Closed-form bounds for a C₂₂H₁₆ hydrocarbon with four hexagons in the Hubbard model

The molecule is C₂₂H₁₆, with the SMILES c1ccc(-c2ccc(-c3ccccc3)c3ccccc23)cc1. Its 22 carbons, numbered in that order, have one π orbital each, and the 25 bonds are 1–2–…–14, 15–16–17–18–19–20, 21–22, 1–22, 4–21, 5–20, 8–15, 9–14 and 15–20. The Hamiltonian is H = −t Σ hᵢⱼ + U Σ nᵢ↑nᵢ↓, where hᵢⱼ = Σσ (c†ᵢσ cⱼσ + h.c.) hops along a bond. Here t = 1 and U = 12, so energies are in units of t.

We bracket E₀, the lowest energy of this finite lattice model with 22 π electrons, from the bond graph and its spectrum. Working figures are rounded, while bounds come from interval arithmetic.

Bounds are rounded outwards (lower ones down, upper ones up), and working figures to the nearest. Gaps and percentages come from the printed bounds, and a percentage after “at least” is rounded down.

The graph is bipartite, with the 11 atoms 1, 3, 5, 7, 9, 11, 13, 15, 17, 19 and 21 on one sublattice and 11 on the other, so by Lieb's theorem the ground state has spin 0. Its adjacency matrix A has no zero eigenvalues, and the eigenvalues are ±x, where y = x² solves y¹¹ − 25y¹⁰ + 266y⁹ − … − 144 = 0. So x = 2.47541, 2.16163, 2, 1.64750, 1.51079, 1 (five times) and 0.45050. Dropping the repulsion gives E₀ ≥ −2Σx ≥ −30.492.

Langer and Mattis's bound splits H − 66 by spin, into two copies of Tσ + 3Σsᵢ(nᵢσ − ½), where Tσ is one spin's hopping and sᵢ = 2nᵢ,−σ − 1 = ±1 is conserved. With s the diagonal matrix of those signs, each is at least −½tr√(A² + 9 − 3(As + sA)). Changing sign on one sublattice reverses only the last term, so by concavity it can be dropped:
E₀ ≥ 66 − tr√(A² + 9) ≈ 66 − 2(3.8894 + 3.6977 + 3.6056 + 3.4226 + 3.3589 + 5×3.1623 + 3.0336) = −7.6386, and the certified bound is E₀ ≥ −7.639.

Counting closed walks avoids the eigenvalues. From tr A² = 50, Jensen's inequality gives E₀ ≥ 66 − 22√(25/11 + 9) ≥ −7.865. The graph has 25 bonds, 34 two-bond paths, 48 three-bond paths, six three-armed stars and four 6-cycles, so tr A⁴ = 2×25 + 4×34 = 186 and tr A⁶ = 2×25 + 12×34 + 6×48 + 12×6 + 12×4 = 866. The Gauss rule with these moments of y = x² has nodes at the roots of 199y² − 1219y + 1088, 1.0846 and 5.0411, with weights 15.3932 and 6.6068. It can only overestimate √(y + 9), whose fourth derivative is negative, so E₀ ≥ −7.640, which recovers 99.6% of the 0.226 that Jensen lost.

For upper bounds, let the two spins fill the negative levels of −A with opposite staggered potentials ±Δ. At Δ = 5.8, with ω = √(x² + Δ²), each eigenvalue ±x contributes −x²/ω to the hopping energy and Δ/ω to the total staggered moment.

x | eigenvalues | ω | x²/ω | Δ/ω
2.47541 | 2 | 6.30616 | 0.97169 | 0.91974
2.16163 | 2 | 6.18972 | 0.75490 | 0.93704
2.00000 | 2 | 6.13514 | 0.65198 | 0.94537
1.64750 | 2 | 6.02945 | 0.45017 | 0.96195
1.51079 | 2 | 5.99354 | 0.38082 | 0.96771
1.00000 | 10 | 5.88558 | 0.16991 | 0.98546
0.45050 | 2 | 5.81747 | 0.03489 | 0.99700

The hopping energy is −8.18800, and the moment per atom is m = 0.968737. Each atom's double occupancy is (1 − mᵢ²)/4, and uneven moments only lower the total, so this spin-density wave's repulsion is at most 66(1 − m²) ≈ 4.06221, and E₀ ≤ −4.125.

A product of singlets puts the six-electron ground state on the hexagons {1, 2, 3, 4, 21, 22}, {5, 6, 7, 8, 15, 20} and {9, 10, 11, 12, 13, 14} (at most −1.3998 each) and the two-electron one on 16–17 and 18–19 (6 − √40 = −0.3246 each). The other five bonds average to zero, so E₀ ≤ −4.848.

With the product of singlets, −7.639 ≤ E₀ ≤ −4.848, a gap of 58% of that state's binding energy from separate atoms. A matrix-product state of bond dimension 200 reaches −5.479, so at least 22% of that gap is on the upper side. Redoing the closed-form constructions at other U, with Δ retuned (to 0, the free determinant, for U ≤ 2), gives:

U | E₀ ≥ | ≤ spin-density wave | ≤ product of singlets | gap to the best of these
0.5 | −27.895 | −27.741 | −25.356 | 0.56%
1 | −25.593 | −24.991 | −22.926 | 2.4%
2 | −21.764 | −19.491 | −18.700 | 12%
4 | −16.389 | −11.550 | −12.662 | 29%
8 | −10.568 | −6.115 | −7.088 | 49%
16 | −5.931 | −3.107 | −3.673 | 61%